Particular solutions in a notched octagon

The vertices are A(1, 0), B(3, 0), C(3, 1), D(8, 3), E(6, 4), F(5, 4), G(0, 3) and H(0, 1), anticlockwise. Enclose the lowest eigenvalues of the continuum −∇² with hard walls.

Bounds are rounded outwards (lower ones down, upper ones up), and the relative error ε is rounded up.

In polar coordinates about a corner, with θ = 0 on the next side and continuous across the polygon, write [ν] = J_ν(1.26r) sin νθ. If ν is a multiple of 180°/angle, this vanishes on both adjacent sides. The sum u of the terms below solves −∇²u = 1.26²u exactly, and is fitted to be small on the walls. Every fit starts from an accurate finite-element estimate of the level.

corner | angle | terms | r, θ at (2, 2) | value there
A | 135° | 1.39[4/3] − 1.7[8/3] | 2.236, 63.4° | 0.563
B | 90° | −0.3[2] | 2.236, 26.6° | −0.115
C | 248.20° | 1.54[0.725] + 0.95[1.450] + 1.85[2.176] − 1.63[2.901] | 1.414, 113.2° | 0.709
D | 48.37° | 1.33[3.722] | 6.083, 36.0° | −0.103
E | 153.43° | −0.98[1.173] − 1.03[2.346] − 3.04[3.519] | 4.472, 26.6° | −0.853
F | 168.69° | −0.07[1.067] − 2.14[2.134] − 0.89[3.201] | 3.606, 22.4° | −0.754
G | 101.31° | 0.78[1.777] − 5.69[3.553] | 2.236, 63.4° | 1.055
H | 135° | 1.06[4/3] + 0.27[8/3] | 2.236, 71.6° | 0.497

side | u at its midpoint, corner by corner | proved bound on its size along the side
AB | 0.701 + 0.102 + 0.370 + 0.511 − 1.935 + 0.286 = 0.035 | 0.040
BC | −0.086 − 0.024 + 0.242 − 0.275 − 0.086 + 0.255 = 0.026 | 0.032
CD | −0.119 + 0.104 − 0.075 + 0.405 − 0.114 − 0.169 = 0.032 | 0.039
DE | 0.470 − 0.093 − 0.321 + 0.329 − 0.658 + 0.266 = −0.007 | 0.021
EF | 0.504 − 0.062 − 0.643 + 0.095 − 0.006 + 0.138 = 0.026 | 0.029
FG | −0.267 − 0.020 + 1.070 + 0.108 − 0.681 − 0.155 = 0.055 | 0.062
GH | 0.731 − 0.056 − 1.494 − 0.138 + 0.708 + 0.276 = 0.027 | 0.042
HA | −0.056 − 0.537 − 0.048 + 0.746 + 0.665 − 0.739 = 0.031 | 0.032

On the disc of radius 1.35 about (2, 2), the angular mean of u is 0.999 J₀(1.26r), whose square integrates to 0.999²π×1.35²(J₀² + J₁²), with J₀ = 0.397 and J₁ = 0.578 at the rim. So ‖u‖ ≥ 1.67. Then ε = (wall maximum)√area/‖u‖ ≤ 0.062√18/1.67 ≤ 0.16, and Moler–Payne puts a level between 1.26²/(1 ± ε), in [1.36, 1.89]. It is λ₁, since finite elements prove λ₂ ≥ 2.53. Longer sums, with the wavenumber refitted, give:

terms | relative error ε | lower | upper | time
24 | 0.014 | 1.599 | 1.646 | 0.4 s
32 | 0.0014 | 1.6198 | 1.6245 | 0.5 s
40 | 0.00022 | 1.62180 | 1.62252 | 0.5 s
48 | 0.00013 | 1.62194 | 1.62238 | 0.6 s

With one corner left out and all 40 terms placed at the others, ε is 0.49 without C (ν = 0.725), 0.025 without A (ν = 4/3), 0.022 without H (ν = 4/3), 0.0057 without F (ν = 1.067), 0.0054 without G (ν = 1.777), 0.0041 without E (ν = 1.173), 0.00024 without B (ν = 2) and 0.00022 without D (ν = 3.722).

Higher levels are enclosed in the same way, and numbered by finite-element bounds on their neighbours.

level | the one before ≤ | the next ≥ | ε, 48 terms | enclosure
2 | 1.63 | 3.63 | 7.0×10⁻⁵ | 2.55669 to 2.55706
3 | 2.56 | 4.71 | 0.00018 | 3.6780 to 3.6794
4 | 3.68 | 5.03 | 0.00081 | 4.8007 to 4.8086